A particle in a wavy disc with the harmonics 1, 4 and 6

A hard wall follows (ρ cos t, ρ sin t), with ρ = 1 + 0.15 cos t − 0.1 cos 4t + 0.02 cos 6t. Bound the lowest eigenvalue λ of the continuum −∇² inside.

Bounds, including those on the sums u and v, are rounded outwards (lower ones down, upper ones up). Percentages come from the printed bounds.

The area is 1.01645π, so Faber–Krahn gives λ ≥ 5.689. In polar coordinates, these two sums solve −∇²ψ = k²ψ exactly, for k = 2.39 and 2.48:

u = J₀(2.39r) + 0.35 J₁(2.39r) cos θ + 0.2 J₃(2.39r) cos 3θ − 2.2 J₄(2.39r) cos 4θ + 1.8 J₅(2.39r) cos 5θ + 5.7 J₆(2.39r) cos 6θ − 24 J₇(2.39r) cos 7θ
v = J₀(2.48r) + 0.41 J₁(2.48r) cos θ + 0.08 J₂(2.48r) cos 2θ + 0.08 J₃(2.48r) cos 3θ − 1.9 J₄(2.48r) cos 4θ + 1.7 J₅(2.48r) cos 5θ + 3.3 J₆(2.48r) cos 6θ − 16 J₇(2.48r) cos 7θ

Along the part of the wall that symmetry doesn't repeat, with each term rounded to three decimals and left out if that gives zero:

t | r | u on the wall | v on the wall
0° | 1.070 | −0.076 + 0.169 + 0.045 − 0.175 + 0.039 + 0.027 − 0.022 = 0.007 | −0.122 + 0.187 + 0.037 + 0.020 − 0.171 + 0.043 + 0.019 − 0.018 = −0.005
15° | 1.095 | −0.105 + 0.158 + 0.034 − 0.094 + 0.011 + 0.007 = 0.011 | −0.149 + 0.173 + 0.033 + 0.015 − 0.092 + 0.012 + 0.006 = −0.002
30° | 1.160 | −0.174 + 0.127 + 0.114 − 0.048 − 0.042 + 0.032 = 0.009 | −0.215 + 0.136 + 0.019 + 0.110 − 0.053 − 0.030 + 0.027 = −0.006
45° | 1.206 | −0.218 + 0.094 − 0.041 + 0.257 − 0.046 − 0.033 = 0.013 | −0.257 + 0.099 − 0.017 + 0.249 − 0.051 − 0.028 = −0.005
60° | 1.145 | −0.158 + 0.075 − 0.052 + 0.109 + 0.026 + 0.040 − 0.017 = 0.023 | −0.201 + 0.081 − 0.019 − 0.022 + 0.106 + 0.029 + 0.028 − 0.014 = −0.012
75° | 0.989 | 0.022 + 0.048 − 0.027 − 0.067 + 0.026 + 0.012 = 0.014 | −0.024 + 0.054 − 0.030 − 0.012 − 0.066 + 0.029 + 0.011 = −0.038
90° | 0.880 | 0.165 − 0.089 − 0.009 = 0.067 | 0.120 − 0.031 − 0.088 − 0.007 = −0.006
105° | 0.911 | 0.123 − 0.051 + 0.022 − 0.051 − 0.018 − 0.007 = 0.018 | 0.077 − 0.058 − 0.028 + 0.010 − 0.050 − 0.020 − 0.006 = −0.075
120° | 0.995 | 0.014 − 0.092 + 0.039 + 0.069 − 0.014 + 0.018 + 0.007 = 0.041 | −0.032 − 0.104 − 0.018 + 0.017 + 0.067 − 0.016 + 0.013 + 0.006 = −0.067
135° | 0.994 | 0.015 − 0.130 + 0.027 + 0.137 + 0.020 + 0.009 = 0.078 | −0.031 − 0.147 + 0.012 + 0.134 + 0.022 + 0.008 = −0.002
150° | 0.900 | 0.138 − 0.170 + 0.048 + 0.015 − 0.010 − 0.006 = 0.015 | 0.093 − 0.196 + 0.016 + 0.048 + 0.017 − 0.007 − 0.005 = −0.034
165° | 0.805 | 0.268 − 0.196 − 0.017 − 0.033 − 0.003 − 0.001 = 0.018 | 0.226 − 0.228 + 0.024 − 0.007 − 0.032 − 0.003 − 0.001 = −0.021
180° | 0.770 | 0.317 − 0.204 − 0.021 − 0.055 − 0.009 + 0.004 + 0.002 = 0.034 | 0.276 − 0.238 + 0.027 − 0.009 − 0.055 − 0.010 + 0.003 + 0.002 = −0.004

A fine grid with a bound on the second derivative proves u ≥ 0.0061 and v ≤ −0.0014 on the whole wall. As v(0) = 1, a nodal domain of v lies inside, so λ ≤ 2.48² = 6.1504. If u were negative somewhere inside, that nodal domain would have the level 2.39², and so by Faber–Krahn an area of at least 1.012π. For r ≤ 0.1, |Jₘ(x)| ≤ (x/2)ᵐ/m! gives u ≥ J₀(0.239) − 0.042 > 0. The remaining area 1.00645π is too small. So u is positive, and by Barta λ ≥ 2.39² = 5.7121. Linear programs for the coefficients, which must leave a margin for the gaps in the grid, give:

highest order | lower | upper | gap/upper | time
0 | 3.97 | 9.76 | 59% | 0.2 s
1 | 4.70 | 7.47 | 37% | 0.4 s
2 | 4.73 | 7.05 | 33% | 0.4 s
4 | 5.55 | 6.33 | 12% | 0.5 s
7 | 5.77 | 6.12 | 5.7% | 0.7 s
11 | 5.87 | 6.02 | 2.5% | 0.9 s
17 | 5.920 | 5.976 | 0.94% | 1.4 s

The best lower bound, 5.920, beats Faber–Krahn by 4.1%.